Handy–Bessis bounds for a symmetric top in the potential 25 cos²θ + 25 cos⁴θ, with M = 1 and K = 2

A symmetric top, whose axis is at an angle θ to a field, has H = J² + V with V = 25 cos²θ + 25 cos⁴θ. Energies are in units of the rotational constant B, and leave out the constant (A − B)K². The angular momentum is M = 1 about the field and K = 2 about the axis, and J is not truncated. Bound the lowest level of this sector, E₀.

Bounds, including derived ones, are rounded outwards (lower ones down, upper ones up). Widths and widening factors come from the printed numbers.

Let z = cos θ, with a prime for d/dz. The lowest state has no node, so μₜ = ∫zᵗ Gψ dz, with G = (1 − z)^(1/2) (1 + z)^(3/2), are the moments of a positive measure. For a test function Gh, (H − E)Gh = GR with
  R = (z² − 1)h″ + (6z − 2)h′ + (25z⁴ + 25z² + 6 − E)h.
At E = E₀, ∫GRψ dz = 0. Taking h = zᵗ gives
  25μₜ₊₄ + 25μₜ₊₂ + [(t + 2)(t + 3) − E]μₜ − 2tμₜ₋₁ − t(t − 1)μₜ₋₂ = 0
With μ₀ = 1, in terms of E, μ₁, μ₂ and μ₃,
  μ₄ = −0.24 + 0.04E − μ₂
  μ₅ = 0.08 − 0.48μ₁ + 0.04Eμ₁ − μ₃
  μ₆ = 0.32 − 0.04E + 0.16μ₁ + 0.2μ₂ + 0.04Eμ₂
  μ₇ = −0.08 + 0.72μ₁ − 0.04Eμ₁ + 0.24μ₂ − 0.2μ₃ + 0.04Eμ₃

Their Hankel matrix must be positive, also when weighted by 1 − z². For instance,
  μ₂μ₄ − μ₃² = −0.24μ₂ + 0.04Eμ₂ − μ₂² − μ₃² ≥ 0
  μ₄μ₆ − μ₅² = (−52 + 14E − E² + 24μ₁ − 230μ₂ + 24Eμ₂ + E²μ₂ + 100μ₃ − 144μ₁² + 24Eμ₁² − E²μ₁² − 100μ₁μ₂ − 600μ₁μ₃ + 50Eμ₁μ₃ − 125μ₂² − 25Eμ₂² − 625μ₃²)/625 ≥ 0
Where that fails, some h has R > 0, which the integral above forbids at E₀. At E = 7,
  h = −z² − 10z + 16
  h′ = −2z − 10
  h″ = −2
  R = −25z⁶ − 250z⁵ + 375z⁴ − 250z³ + 387z² − 46z + 6
R is positive for −1 < z < 1, with minimum 4.6 at z ≈ 0.0628. As h > 0 too, the local energy E + R/h exceeds E, and E₀ > 7 (Barta).
At E = 10.07,
  h = z⁶ − 60z⁵ + 140z⁴ + 180z³ − 339z² − 143z + 234.8
  h′ = 6z⁵ − 300z⁴ + 560z³ + 540z² − 678z − 143
  h″ = 30z⁴ − 1200z³ + 1680z² + 1080z − 678
  R = 25z¹⁰ − 1500z⁹ + 3525z⁸ + 3000z⁷ − 4913.07z⁶ − 1842.8z⁵ + 2435.2z⁴ + 92.4z³ − 256.27z² + 0.01z + 8.364
R is positive for −1 < z < 1, with minimum 0.25 at z ≈ 0.284. Also h > 0, so E₀ > 10.07.
At E = 16,
  h = z² + 0.2z − 0.7
  h′ = 2z + 0.2
  h″ = 2
  R = 25z⁶ + 5z⁵ + 7.5z⁴ + 5z³ − 13.5z² − 4.8z + 4.6
R is positive for −1 < z < 1, with minimum 0.34 at z ≈ 0.553. Here h changes sign at z ≈ −0.943 and 0.743. Kept only where h < 0, so that hR < 0, the test function is a trial state of energy below E, so E₀ < 16.
At E = 10.18,
  h = z⁶ + 100z⁵ − 210z⁴ − 300z³ + 547z² + 227z − 371
  h′ = 6z⁵ + 500z⁴ − 840z³ − 900z² + 1094z + 227
  h″ = 30z⁴ + 2000z³ − 2520z² − 1800z + 1094
  R = 25z¹⁰ + 2500z⁹ − 5225z⁸ − 5000z⁷ + 8486.82z⁶ + 2745z⁵ − 3312.2z⁴ − 591z³ + 416.54z² + 25.14z + 2.78
R is positive for −1 < z < 1, with minimum 2.4 at z ≈ 0.497. Here h < 0, so the local energy E + R/h is below E, and E₀ < 10.18.
The table has the best bounds found as more moments are used, each with an exactly checked h. Diagonalization guides the search for E. The interval's width is relative to the first excitation energy in this sector, E₁ − E₀ ≈ 11.9.

moments up to | matrix size | E₀ | width | seconds
z⁴ | 3 | [5.9, 56.1] | 4.2 | 0.02
z⁶ | 4 | [7.7, 14.3] | 0.55 | 0.02
z⁸ | 5 | [9.86, 10.39] | 0.045 | 0.02
z¹⁰ | 6 | [10.084, 10.159] | 0.0063 | 0.03
z¹² | 7 | [10.109, 10.125] | 0.0013 | 0.04
z¹⁴ | 8 | [10.11670, 10.11694] | 2.0×10⁻⁵ | 0.06
z¹⁶ | 9 | [10.11679, 10.11690] | 9.2×10⁻⁶ | 0.05
z²⁰ | 11 | [10.1168445, 10.1168449] | 3.4×10⁻⁸ | 0.1

With moments up to z⁸: leaving out the matrix weighted by 1 − z² widens the interval to [9.83, 11.0], by a factor of 2.2.

Perturbation theory about the free top multiplies its lowest state by 1 + h₁ + h₂ + …, with
  h₁ = (−1425z − 1875z² − 175z³ − 525z⁴)/756
  h₂ = (1035527250z + 900072750z² + 1291333750z³ + 967480500z⁴ + 458882550z⁵ + 426116250z⁶ + 31421250z⁷ + 52093125z⁸)/312058656
Its partial sums, of the terms as rounded, compare with the best bounds on E₀ as follows.

order | energy term | sum | (sum − nearer bound)/(E₁ − E₀)
0 and 1 | 928/63 ≈ 14.73 | 14.73 | 0.39
2 | ≈ −12.41 | 2.32 | −0.66
3 | ≈ 16.71 | 19.03 | 0.75
4 | ≈ −7.72 | 11.31 | 0.10
5 | ≈ −32.21 | −20.90 | −2.6
6 | ≈ 89.62 | 68.72 | 4.9

Let E* be the lowest level for M = 2. With test functions (1 + z)² h,
  R = (z² − 1)h″ + (6z − 4)h′ + (25z⁴ + 25z² + 6 − E)h
  25μₜ₊₄ + 25μₜ₊₂ + [(t + 2)(t + 3) − E]μₜ − 4tμₜ₋₁ − t(t − 1)μₜ₋₂ = 0
  μ₄ = −0.24 + 0.04E − μ₂
  μ₅ = 0.16 − 0.48μ₁ + 0.04Eμ₁ − μ₃
  μ₆ = 0.32 − 0.04E + 0.32μ₁ + 0.2μ₂ + 0.04Eμ₂
At E = 12.2,
  h = z⁴ + 1000z³ − 500z² − 1400z + 1040
  h′ = 4z³ + 3000z² − 1000z − 1400
  h″ = 12z² + 6000z − 1000
  R = 25z⁸ + 25000z⁷ − 12475z⁶ − 10000z⁵ + 13529.8z⁴ − 17216z³ + 10088z² − 1720z + 152
R is positive for −1 < z < 1, with minimum 64 at z ≈ 0.116. Also h > 0, so E* > 12.2.
At E = 13.4,
  h = z⁴ − 4z³ + 2.4z² + 2.9z − 2.28
  h′ = 4z³ − 12z² + 4.8z + 2.9
  h″ = 12z² − 24z + 4.8
  R = 25z⁸ − 100z⁷ + 85z⁶ − 27.5z⁵ + 31.6z⁴ − 9.9z³ − 5.16z² + 0.74z + 0.472
R is positive for −1 < z < 1, with minimum 0.019 at z ≈ 0.439. Here h changes sign at z ≈ −0.853 and 0.873, so E* < 13.4.
Moments up to z²⁰ put E* in [12.9364083, 12.9364086], and E* − E₀ in [2.8195634, 2.8195641].